Lehmann's bounds on two ¹A₁ levels of BeH₃⁵⁺ (60° rhombus, R = 1.25 bohr)

Two electrons move in the continuum around fixed nuclei: H(1), Be, H(2) and H(3) go round a rhombus of side R, whose angle at H(1) is 60°, where R = 1.25. In atomic units Ĥ = h₁ + h₂ + 1/r₁₂, with h = −∇²/2 − 1/r_H(1) − 4/r_Be − 1/r_H(2) − 1/r_H(3). Energies omit the nuclear repulsion, 2·1/1.25 + 3·4/1.25 + 1/2.165 ≈ 11.662. The point group is C2v, with H(1) at (0, 1.08, −0.27), Be at (0, 0, 0.36), H(2) at (0, −1.08, −0.27) and H(3) at (0, 0, −0.89). In the sector ¹A₁ (totally symmetric), the levels are E₀ ≤ E₁ ≤ …, with each multiplet counted once. Enclose the lowest few together.

Energy bounds are rounded outwards (lower ones and ρ down, upper ones up), and certified gaps are rounded up. The height above E₀ and its percentage come from the printed bounds.

The states of h below −1.12 are counted by the eigenvalues above 1 of its Birman–Schwinger kernel. Expanding that in 2024 Sturmians, with a bound on the rest, shows that eigenvalue number 31 is at most 0.963, so there are only 30: 13×a₁ + 7×b₂ + 7×b₁ + 3×a₂. Gaussian orbitals |i⟩ approximate those, and 4×a₁ + 2×b₂ + b₁ more allow for correlation. Bounds on their residuals prove h ≥ Σ eᵢ|i⟩⟨i| − 1.12(1 − P), where P projects on all 37. These are the main ones used below, with their radius about the centre of charge, their mean inverse distance from each kind of centre (which shows where they sit) and their e:

orbital | √⟨r²⟩ | ⟨1/r_H(1)⟩ | ⟨1/r_Be⟩ | ⟨1/r_H(3)⟩ | e
1a₁ | 0.549 | 0.81 | 3.98 | 0.82 | −10.418
2a₁ | 1.05 | 0.94 | 1.15 | 1.44 | −5.024
3a₁ | 1.5 | 0.68 | 1.10 | 0.60 | −3.718
4a₁ | 1.6 | 0.79 | 0.76 | 0.98 | −2.916
5a₁ | 1.8 | 0.65 | 0.76 | 0.70 | −2.555
6a₁ | 2.1 | 0.52 | 0.60 | 0.64 | −2.353
7a₁ | 2.9 | 0.41 | 0.56 | 0.36 | −1.916

Without repulsion a configuration has its bare energy, the sum of its e. A state with an electron outside P is only known to lie above −10.418 − 1.12 = −11.538, a ceiling on every bound from these orbitals. Bazley's projection restores part of the repulsion: by Cauchy–Schwarz, 1/r₁₂ is at least the operator that is (Q r₁₂ Q)⁻¹ on a set Q of configurations and 0 elsewhere, so that replacement lowers every level.

Alone in Q, a configuration is lifted by 1/⟨r₁₂⟩, which is less than its true ⟨1/r₁₂⟩, while the others stay at their bare energies. The lowest few are:

sector | configuration | bare | ⟨r₁₂⟩ | bare + 1/⟨r₁₂⟩ | ⟨1/r₁₂⟩
¹A₁ | (1a₁)² | −10.418 − 10.418 = −20.836 | 0.5497 | −19.02 | 2.49
¹A₁ | 1a₁ 2a₁ | −10.418 − 5.024 = −15.442 | 1.182 | −14.60 | 1.14
¹A₁ | 1a₁ 3a₁ | −10.418 − 3.718 = −14.136 | 1.291 | −13.36 | 1.07
¹A₁ | 1a₁ 4a₁ | −10.418 − 2.916 = −13.334 | 1.603 | −12.71 | 0.770
¹A₁ | 1a₁ 5a₁ | −10.418 − 2.555 = −12.973 | 1.851 | −12.43 | 0.742
¹A₁ | 1a₁ 6a₁ | −10.418 − 2.353 = −12.771 | 2.106 | −12.30 | 0.593
¹A₁ | 1a₁ 7a₁ | −10.418 − 1.916 = −12.334 | 2.572 | −11.95 | 0.549

That projection supplies a ρ ≤ Eₙ. Take the lowest n Ritz functions ψ of K correlated Gaussians, with upper bounds λ and residuals r = (Ĥ − λ)ψ. If their matrix of (Ĥ − x)(Ĥ − ρ) has k negative eigenvalues, then at least k levels lie between x and ρ, so Eₙ₋ₖ > x. That is Lehmann's bound. Even with half its kinetic energy, h is certified to stay above −19.8. So with T the electrons' kinetic energy and any s > 0, Ĥ + c ≥ (T + s)/2 for c = 39.6 + s/2. Dividing the product by Ĥ + c gives a weighted bound, in which (ρ + c)μ takes the place of ‖r‖² when x is near λ, for a certified μ ≥ 2⟨r|(T + s)⁻¹|r⟩. For comparison, "one by one" estimates the gap from applying that to single functions from the top down, each taking as its ρ the better of the result for the level above and Bazley's bound on it.

¹A₁ has 17·18/2 (a₁⊗a₁) + 9·10/2 (b₂⊗b₂) + 8·9/2 (b₁⊗b₁) + 3·4/2 (a₂⊗a₂) = 240 configurations. With Q made from the lowest orbitals:

orbitals | size of Q | E₀ ≥ | E₁ ≥ | E₂ ≥
1 | 1 | −19.017 | −15.442 | −14.136
2 | 3 | −18.979 | −14.565 | −14.136
3 | 4 | −18.976 | −14.562 | −14.136
4 | 5 | −18.973 | −14.560 | −14.136
6 | 12 | −18.940 | −14.550 | −13.328
9 | 21 | −18.927 | −14.524 | −13.325
13 | 34 | −18.920 | −14.512 | −13.322
30 | 153 | −18.900 | −14.498 | −13.283
33 | 190 | −18.869 | −14.468 | −13.278
37 | 240 | −18.707 | −14.428 | −13.217

Take n = 2, ρ = −13.217, s = 10 and c = 44.6. In brackets is each Ritz value's gap to its weighted lower bound, with both rounded outwards:

K | λ₀ | λ₁ | seconds
8 | −18.455 (1.436) | −14.210 (4.741) | 0.6
16 | −18.485 (0.222) | −14.332 (1.635) | 1.2
32 | −18.498 (0.033) | −14.362 (0.369) | 3.0
64 | −18.5000 (0.0055) | −14.368 (0.047) | 8.8
128 | −18.50037 (0.00047) | −14.3692 (0.0052) | 28
256 | −18.500398 (0.000063) | −14.36931 (0.00071) | 95

At K = 256, the certified gaps compare with the estimates from the matrix's diagonal alone:

level | ‖r‖²/(ρ − λ) | unweighted gap | μ(ρ + c)/(ρ − λ) | weighted gap | one by one
E₀ | 1.74/5.283398 ≈ 0.33 | 0.34 | 1.05×10⁻⁵·31.383/5.283398 ≈ 6.2×10⁻⁵ | 0.000063 | 7.7×10⁻⁵
E₁ | 1.30/1.15231 ≈ 1.1 | 1.2 | 2.54×10⁻⁵·31.383/1.15231 ≈ 0.00069 | 0.00071 | 0.00069

level | leading configurations (uncertified) | best enclosure | height above E₀
E₀ | (1a₁)² 98% | [−18.500461, −18.500398] | —
E₁ | 1a₁ 2a₁ 96% | [−14.37002, −14.36931] | [4.130378, 4.131151] (±0.0094%)